Is there a gap in a chain of 4 species with biased exchange?

Each site of an infinite chain has the states |0⟩, |1⟩, |2⟩, |3⟩, and H = Σhᵢ, where hᵢ acts on 2 consecutive sites as P₁ + P₂ + P₃ + P₄ + P₅, with orthogonal projectors on
P₁: 2|01⟩ − 3|10⟩
P₂: |02⟩ − 4|20⟩
P₃: |03⟩ − 3|30⟩
P₄: 2|12⟩ − 3|21⟩
P₅: |13⟩ − 2|31⟩
Bound Δ, the infimum of the positive spectrum over all finite defects and domain walls between zero-energy states.

All bounds are rounded outwards (lower ones down, upper ones up). The factor after “at least” comes from the printed bounds, and is rounded down.

The moves conserve the counts N(1), N(2) and N(3). Up to period 3, the repeating patterns on which no term acts are 0, 1, 2, 3, 23, 223 and 233.

Upper bounds. H maps a finite defect in such patterns only to other shapes and positions of it, and any positive level among these is at least Δ (z is the Bloch phase per step, tried at ±1). A search of hundreds of defects for low levels gave these examples:
- …000 2 000… only hops, in steps of 1. On it 17H = 17 − 4z − 4z⁻¹. At z = 1 this is 9/17.
- …000 3 000… only hops, in steps of 1. On it 10H = 10 − 3z − 3z⁻¹. At z = 1 this is 2/5.
- …000 1 000… only hops, in steps of 1. On it 13H = 13 − 6z − 6z⁻¹. At z = 1 this is 1/13.

On 3 sites, h₁+h₂ splits the strings on which it acts into connected classes. Those with the lowest nonzero levels are:
001 010 100 (and 3 more with this spectrum): [[4,−6,0], [−6,13,−6], [0,−6,9]]/13, eigenvalues 0, 7/13, 19/13
012 021 102 120 201 210: [[136,−102,−102,0,0,0], [−102,166,0,0,−52,0], [−102,0,166,−52,0,0], [0,0,−52,276,0,−102], [0,−52,0,0,276,−102], [0,0,0,−102,−102,306]]/221, characteristic polynomial x(x − 2)(2873x² − 5746x + 2536)², eigenvalues 0, 0.658 (×2), 1.34 (×2), 2
013 031 103 130 301 310: [[66,−52,−60,0,0,0], [−52,117,0,0,−39,0], [−60,0,103,−39,0,0], [0,0,−39,143,0,−52], [0,−39,0,0,157,−60], [0,0,0,−52,−60,194]]/130, characteristic polynomial x(x − 2)(325x² − 650x + 289)², eigenvalues 0, (65 − 6√13)/65 (×2), (65 + 6√13)/65 (×2), 2
113 131 311 (and 1 more with this spectrum): [[1,−2,0], [−2,5,−2], [0,−2,4]]/5, eigenvalues 0, 3/5, 7/5
123 213 231: [[20,−30,0], [−30,58,−26], [0,−26,52]]/65, characteristic polynomial x(65x² − 130x + 56), eigenvalues 0, (65 − 3√65)/65, (65 + 3√65)/65
132 312 321: [[13,−26,0], [−26,72,−30], [0,−30,45]]/65, characteristic polynomial x(65x² − 130x + 49), eigenvalues 0, (65 − 4√65)/65, (65 + 4√65)/65

Lower bounds. Let εₘ be the least nonzero level of m consecutive terms with open ends. Terms more than 1 apart commute, so their products are ≥ 0, and ‖h‖ ≤ 1. Squaring the block and adding its translates, as Knabe did, then gives Δ ≥ (mεₘ − 1)/(m − 1). Gosset and Mozgunov's weights j(m + 1 − j) on the terms give (35/32)(ε₅ − 1/7) at m = 5. A semidefinite program also finds a γ for which H² − γH splits into positive m-term pieces and positive distant products, so Δ ≥ γ.
m | largest matrix | εₘ ≥ | in the class of | Knabe | Gosset–Mozgunov | unknowns in the program | γ | seconds
2 | 6 | 0.5038 | 132 | 0.0076 | 0.0076 | 5 | 0.0769230 | 0.06
3 | 12 | 0.3223 | 1322 | none | 0.0309 | – | not run | 0.04
4 | 30 | 0.2370 | 13222 | none | 0.0440 | – | not run | 0.1
5 | 90 | 0.1898 | 132222 | none | 0.0513 | – | not run | 0.3

A short certificate, checked exactly, is M = {h₁,h₂} + ΣᵢΣ_P aᵢ(P) Pᵢ ≥ 0, where h = ΣP:
projector | a₁, a₂ | 1 − Σa
P₁, P₄ | 6/13, 6/13 | 1/13
P₂, P₃ | 1/2, 11/26 | 1/13
P₅ | 3/5, 21/65 | 1/13
The anticommutators have total weight 1 at distance 1, as in H², and farther terms commute and have products ≥ 0. So the translates of M add up to at most H² − (1/13)H, and Δ ≥ 1/13. On the tightest classes of connected states on which a term acts, M is
001 010 100 (and 3 more with this spectrum): [[24,−60,36], [−60,150,−90], [36,−90,54]]/169, eigenvalues 0 (×2), 228/169
003 030 300 (and 1 more with this spectrum): [[55,−204,117], [−204,794,−546], [117,−546,585]]/1300, characteristic polynomial x(65000x² − 71700x + 7189), eigenvalues 0, 0.112, 0.992
012 021 102 120 201 210: [[2720,−2196,−2196,624,624,0], [−2196,2473,1224,0,−2028,624], [−2196,1224,2447,−1924,0,624], [624,0,−1924,6432,1224,−5556], [624,−2028,0,1224,6848,−5556], [0,624,624,−5556,−5556,9180]]/5746, eigenvalues 0, 0.0744, 0.0815, 1.07, 1.09, …
013 031 103 130 301 310: eigenvalues 0, 0.0465, 0.0842, 0.997, 1.06, …
023 203 230: [[130,−624,312], [−624,3099,−1809], [312,−1809,1683]]/4420, eigenvalues 0, 0.106, 1.01
113 131 311 (and 1 more with this spectrum): [[21,−68,52], [−68,227,−182], [52,−182,156]]/325, characteristic polynomial x(8125x² − 10100x + 231), eigenvalues 0, 0.0233, 1.22
123 213 231: [[600,−1290,780], [−1290,2793,−1716], [780,−1716,1092]]/4225, characteristic polynomial x(54925x² − 58305x + 504), eigenvalues 0, 0.00872, 1.05
132 312 321: [[507,−1534,780], [−1534,4708,−2460], [780,−2460,1350]]/4225, characteristic polynomial x(4225x² − 6565x + 98), eigenvalues 0, 0.0151, 1.54

The certificate meets the last defect's level, so Δ = 1/13 exactly. The level ε₅ exceeds Δ by a factor of at least 2.4.